Weighted cluster bounds for the periodic Anderson model on the square lattice with diagonal bonds at n = 2

Spin-½ electrons move on an infinite two-dimensional lattice. Each site i also has a second orbital, labelled i′. The bond vectors, in the lattice basis, are of two types:
  α (sides): (1,0), (0,1), with t = 1
  β (diagonals): (1,1), (1,−1), with t = 0.25
Each site has eight bonds.

  H = −Σ_bonds t T_ij + Σ_sites [U₂ d_i′ + ε′ n_i′ − v T_ii′],

with T_ij = Σ_σ (c†_iσ c_jσ + h.c.), n_i = n_i↑ + n_i↓ and d_i = n_i↑ n_i↓. Here U₂ = 6, ε′ = −3 and v = 1.5. There are n = 2 electrons per site, and e is the ground-state energy per site. How well do clusters of 2 to 4 sites, and stars, bound e from below?

Bounds are rounded outwards (lower ones down, upper ones up), and levels are rounded down unless marked “about”. Unless stated otherwise, gaps and percentages come from the printed numbers.

Single bonds. Sharing each site's terms equally among its bonds writes H as a sum of two-site operators h.
  α, 2 per cell: h = −T_12 − 0.1875(T_11′ + T_22′) + 0.75(d_1′ + d_2′) − 0.375(n_1′ + n_2′). With N = 0 to 8 electrons the lowest levels are 0, −0.6875 − 0.0625√34 ≥ −1.0520, −2.1027, −2.4898, −2.8062, −2.4898, −2.1027, −0.6875 − 0.0625√34 ≥ −1.0520 and 0.
  β, 2 per cell: h = −0.25 T_12 − 0.1875(T_11′ + T_22′) + 0.75(d_1′ + d_2′) − 0.375(n_1′ + n_2′). The levels are 0, −0.3125 − 0.0625√10 ≥ −0.5102, −0.9811, −1.2840, −1.4157, −1.2840, −0.9811, −0.3125 − 0.0625√10 ≥ −0.5102 and 0.
The minima add, so e ≥ 2 × (−2.8062) + 2 × (−1.4157) = −8.4438.

Stars. Give each site its own terms and half of each of its bonds. Its neighbours then enter through a single orbital 2, with hopping ½√(Σt²).
  Σt² = 4 × 1² + 4 × 0.25², so h = −√1.0625 T_12 − 1.5 T_11′ + 6 d_1′ − 3 n_1′, with lowest levels 0, −3.6664, −5.4597, −5.7613, −5.4597, −3.6664 and 0 for N = 0 to 6.
So e ≥ −5.7613.

Upper bounds come from trial states. Uncorrelated sites, filled at random so as to minimize just the on-site terms, have energy about −4.8541. A Hartree–Fock state in a doubled cell (local spins up to 0.38 per orbital, hardly any net spin) gives e ≤ −5.3486. Separate strips holding 5/8 of the bonds, in matrix-product states of bond dimension 120, give e ≤ −5.3854. A gap is the distance from a lower bound to −5.3854, relative to the energy −4.8541 + 5.3854 = 0.5313 gained over the uncorrelated sites.

Anderson's clusters. Averaging a ground state over the lattice's symmetries keeps its energy and gives equivalent terms equal means. So if a cluster operator h has the same total coefficient, for each type of term, as one cell of H − μ Σ (n_i + n_i′), then e − 2μ = ⟨h⟩, which is at least the lowest level λ of h over all sectors of particle number and Sᶻ. Each bound has its own best μ, and a cluster's means refer to a mixture of the lowest states of h with the right density. The table gives the lower bound on e when each total is shared equally, and when the shares are optimized. Sites are named by position, so 10 is the site at (1,0).
row | sites | shape | bonds | largest sector | equal weights | optimized | gap | seconds
(a) | 00 01 10 | triangle | 2α 1β | 400 | −6.7290 | −6.5945 | 228% | 0.4
(b) | 00 01 10 11 | complete graph | 4α 2β | 4900 | −6.0841 | −6.0841 | 132% | 2
No row reaches the star bound.

Number the sites as listed, from 1. Row (a) has bonds α 12 13, β 23. In its certificate, at μ = 0.79, h is the sum over rows of the coefficient times the average of the operators.
operators | equal share | mean at equal shares (uncertified) | optimized coefficient, rounded
T_ii′, total −1.5:
  T_11′ | 1/3 | 0.67 | −1.18
  T_22′, T_33′ | 2/3 | 1.17 | −0.32
d_i′, total 6:
  d_1′ | 1/3 | 0.05 | 4.6
  d_2′, d_3′ | 2/3 | 0.15 | 1.4
n_i′, total −3.79:
  n_1′ | 1/3 | 1.01 | −2.91
  n_2′, n_3′ | 2/3 | 1.08 | −0.88
n_i, total −0.79:
  n_1 | 1/3 | 0.89 | −0.13
  n_2, n_3 | 2/3 | 0.97 | −0.66
The terms that leave no choice add −2(T_12 + T_13)/2 − 0.5 T_23.
With 0, 1, 2, … electrons the lowest levels are about 0.00, −3.45, −5.85, −7.20, −7.68, −8.137, −8.174, −8.09, −7.88, −7.54, −7.16, −5.57, −3.16. The proved minimum gives e ≥ −8.1745 + 0.79 × 2 = −6.5945. Equal weights let ⟨T_22′⟩ exceed ⟨T_11′⟩ by 0.50, and the optimum brings both to about 1.07.

Reweighting (a) gains 0.1345, or 10% of its gap at equal weights. By the unrounded bounds of separate runs, reweighting only T_ii′ gives 64% of that gain, only d_i′ gives 13% and only n_i′ with n_i gives 9%. Reweighting all but T_ii′ gives 19%, all but d_i′ gives 64% and all but n_i′ with n_i gives 68%.

The gap 1.2091 of (a) splits among the terms of H by the difference of their uncertified means:
term | coefficient per site | mean in the bound | in the best trial state | part of the gap
T_ii′ | −1.5 | 1.0671 | 1.4282 | −0.542
T_ij on α bonds | −2 | 1.0606 | 0.4516 | 1.218
T_ij on β bonds | −0.5 | 0.9206 | 0.0491 | 0.436
d_i′ | 6 | 0.1410 | 0.1200 | −0.126
n_i′ | −3 | 1.0861 | 1.0119 | 0.223

Result: −5.7613 ≤ e ≤ −5.3854, a gap of 71%. The lower bound comes from the stars, as worked above. The best mean-field energy found, −5.3486, is too high by 0.0368 to 0.4127.